A two-dimensional donor in a lens-shaped cavity and an electric field

Hard parabolas keep an electron to r + z < 3 and r − z < 3, with H = −½∇² − 1/r + z, in effective atomic units. Enclose E, the lowest level that is odd in y, in the continuum (y, z) plane.

Bounds are rounded outwards (lower ones down, upper ones up), as are the least and greatest ratios before they are added. Gaps come from the printed numbers.

The cavity runs from z = −1.5 to 1.5, so the free atom gives E ≥ −2/9 − 1.5.

With ξ = r + z, η = r − z and ψ = y f(ξ)g(η), r(H − ε)ψ/ψ = α(ξ) + β(η) − 1, where
  αf = −ξf″ − 1.5f′ + (0.25ξ² − ½εξ)f,
  βg = −ηg″ − 1.5g′ + (−0.25η² − ½εη)g.
For positive f and g that vanish at the wall, min α + min β ≥ 1 proves E ≥ ε, and max α + max β ≤ 1 proves E ≤ ε, since (H − ε)ψ/ψ then has one sign (Barta). Put ξ = 3t in f and η = 3t in g, with derivatives in t from now on. When a quotient's numerator and denominator are expanded in t^j(1 − t)^(n − j), it is a weighted mean of the ratios of their coefficients.

At ε = 0.5:
  αf = −(1/3)t f″ − 0.5f′ − (0.75t − 2.25t²)f, and a finite α needs f″(1) = −(3/2)f′(1),
  f = (1 − t)(9 − 5t − 2t² + 2t³) = 9 − 14t + 3t² + 4t³ − 2t⁴,
  α = (7 − 4.75t + 12t² − 9.75t³ − 6t⁴ + 4.5t⁵)/(9 − 5t − 2t² + 2t³),
  with ratios 7/9 ≈ 0.7778, 30.25/40 ≈ 0.7563, 63/68 ≈ 0.9265, 67.75/56 ≈ 1.2098, 26.5/23 ≈ 1.1522, 3/4 ≈ 0.7500.
  12βg = −4t g″ − 6g′ − (9t + 27t²)g, and a finite β needs g″(1) = −(3/2)g′(1),
  g = (1 − t)(19 + 8t + 3t² − 8t³ − 5t⁴ + 3t⁵) = 19 − 11t − 5t² − 11t³ + 3t⁴ + 8t⁵ − 3t⁶,
  β = (66 − 5t + 43t² + 169t³ − 477t⁴ + 261t⁵ + 108t⁶ − 81t⁷)/[12(19 + 8t + 3t² − 8t³ − 5t⁴ + 3t⁵)],
  with ratios 66/228 ≈ 0.2895, 457/1692 ≈ 0.2701, 1399/5400 ≈ 0.2591, 2619/9504 ≈ 0.2756, 2839/9816 ≈ 0.2892, 1585/5868 ≈ 0.2701, 522/1860 ≈ 0.2806, 84/240 ≈ 0.3500.
Since 0.750 + 0.259 > 1, E ≥ 0.5.

At ε = 0.8:
  6αf = −2t f″ − 3f′ − (7.2t − 13.5t²)f,
  f = (1 − t)(9 − 5t − 3t² + 4t³ − t⁴) = 9 − 14t + 2t² + 7t³ − 5t⁴ + t⁵,
  α = (42 − 42.8t + 32.5t² + 9.1t³ − 69.3t⁴ + 61.2t⁵ − 13.5t⁶)/[6(9 − 5t − 3t² + 4t³ − t⁴)],
  with ratios 42/54 ≈ 0.778, 209.2/294 ≈ 0.712, 448.5/642 ≈ 0.699, 551.1/732 ≈ 0.753, 355/468 ≈ 0.759, 117.9/162 ≈ 0.728, 19.2/24 ≈ 0.800.
  6βg = −2t g″ − 3g′ − (7.2t + 13.5t²)g,
  g = (1 − t)(10 + 7t − 9t⁴ + 4t⁵) = 10 − 3t − 7t² − 9t⁴ + 13t⁵ − 4t⁶,
  β = (9 + 7t − 106.4t² + 308.5t³ − 312t⁴ + 64.8t⁵ + 92.7t⁶ − 54t⁷)/[6(10 + 7t − 9t⁴ + 4t⁵)],
  with ratios 9/60 ≈ 0.150, 70/462 ≈ 0.152, 124.6/1512 ≈ 0.082, 196.5/2730 ≈ 0.072, 313/2886 ≈ 0.108, 209.8/1752 ≈ 0.120, 93.3/558 ≈ 0.167, 9.6/72 ≈ 0.133.
Since 0.80 + 0.17 < 1, E ≤ 0.8.

Polynomials fitted to flatten α and β do better, and are checked exactly. Numerical solutions guide the fits and each ε. The ranges are taken at ε ≈ E, and gaps are relative to the rise 0.867 above the free level. Degree 2 gave no enclosure.
degree | range of α | range of β | lower | upper | relative gap | seconds
3 | 0.24 | 0.58 | 0.0 | 1.2 | 1.4 | 0.2
4 | 0.13 | 0.20 | 0.48 | 0.88 | 0.46 | 0.1
6 | 0.0018 | 0.0023 | 0.6426 | 0.6471 | 0.0052 | 0.1
8 | 6.0e-5 | 1.3e-4 | 0.64483 | 0.64505 | 2.5e-4 | 0.1
11 | 7.9e-8 | 1.7e-7 | 0.64494169 | 0.64494197 | 3.2e-7 | 0.1
15 | 1.9e-12 | 8.1e-12 | 0.644941831456 | 0.644941831470 | 1.6e-11 | 0.2
α and β approach the separation constants 0.8011 and 0.1989 (uncertified).

Varying the coefficient of z:
coefficient of z | lower | upper
−1 | 0.64494 | 0.64495
0 | 0.72241 | 0.72242
1 | 0.64494 | 0.64495
2 | 0.42090 | 0.42091
E is concave in that coefficient, so at 1 the chords give −0.23 ≤ ⟨z⟩ ≤ −0.07.